A ring of 19 squares around 1/2 of a flux quantum

· A B · · ·
· C D E F G
H I ○ J K L
M N O P Q ·
· · R S · ·

A flux f = 1/2 threads the hole ○, and the lettered unit squares are field-free, with Neumann walls. Bound the lowest eigenvalue λ₁ of the continuum magnetic Laplacian.

Bounds, including those on the difference between two levels, are rounded outwards (lower ones down, upper ones up). Gaps and that difference come from the printed bounds.

For an upper bound, let ψ have constant modulus, and let its phase change only across the strips from the hole to the outside: BD, HI and OR of length 2; JKL of length 3. They add like resistors, to Σ1/length = 11/6, so λ₁ ≤ π²/(19×11/6) ≤ 0.284.

From below, split ψ into its means on the squares and a remainder, which costs at least π². That gives 1/λ₁ ≤ 1/a + 1/π², where a is the lowest level of the squares' graph Laplacian, with the phase π on NO. Less 0.0608, that matrix has these Gaussian pivots:

square | neighbours | diagonal | pivot
A | B C | 1.9392 | 1.939
B | A D | 1.9392 | 1.424
C | A D I | 2.9392 | 2.237
D | B C E | 2.9392 | 1.407
E | D F J | 2.9392 | 2.228
F | E G K | 2.9392 | 2.490
G | F L | 1.9392 | 1.538
H | I M | 1.9392 | 1.939
I | C H N | 2.9392 | 1.610
J | E K P | 2.9392 | 2.353
K | F J L Q | 3.9392 | 2.772
L | G K | 1.9392 | 0.642
M | H N | 1.9392 | 1.249
N | I M O | 2.9392 | 0.851
O | N P R | 2.9392 | 1.765
P | J O Q S | 3.9392 | 2.894
Q | K P | 1.9392 | 0.484
R | O S | 1.9392 | 1.302
S | P R | 1.9392 | 0.00072

All 19 are positive, so a > 0.0608 and λ₁ ≥ 0.0604. On Crouzeix–Raviart triangles of diameter h:

h | edges | Liu's bound | linear Ritz | gap/Ritz | time
1 | 127 | 0.0675 | 0.0913 | 26% | 10 ms
1/2 | 482 | 0.0739 | 0.0836 | 12% | 30 ms
1/4 | 1876 | 0.0767 | 0.0806 | 4.8% | 50 ms
1/8 | 7400 | 0.0778 | 0.0794 | 2.0% | 0.3 s

Given Liu's bound on a higher level, Lehmann–Goerisch with quartic elements encloses two.

f | graph bound | given | λ₁ | λ₂ | strips' bound
1/10 | 0.00314 | λ₃ ≥ 0.419 | 0.004095 to 0.004096 | 0.2605 to 0.2606 | 6π²/5225 ≤ 0.0114
1/5 | 0.0124 | λ₃ ≥ 0.448 | 0.01619 to 0.01620 | 0.2248 to 0.2249 | 24π²/5225 ≤ 0.0454
3/10 | 0.0274 | λ₃ ≥ 0.478 | 0.03562 to 0.03563 | 0.1838 to 0.1839 | 54π²/5225 ≤ 0.103
2/5 | 0.0465 | λ₃ ≥ 0.501 | 0.06046 to 0.06047 | 0.1447 to 0.1449 | 96π²/5225 ≤ 0.182
9/20 | 0.0557 | λ₃ ≥ 0.507 | 0.07256 to 0.07258 | 0.1290 to 0.1291 | 243π²/10450 ≤ 0.230
1/2 | 0.0604 | λ₃ ≥ 0.509 | 0.07861 to 0.07862 | 0.1217 to 0.1218 | 6π²/209 ≤ 0.284

At f = 1/2 they avoid crossing by 0.0430 to 0.0432, and the lower quartic state has these probabilities, in percent and uncertified:

   ·  1.8  2.6    ·    ·    ·
   ·  0.9  2.9  6.6  9.6 11.3
 0.2  0.2    ○  7.6  9.7 11.2
 0.6  1.4  4.3  7.3  9.2    ·
   ·    ·  5.6  7.0    ·    ·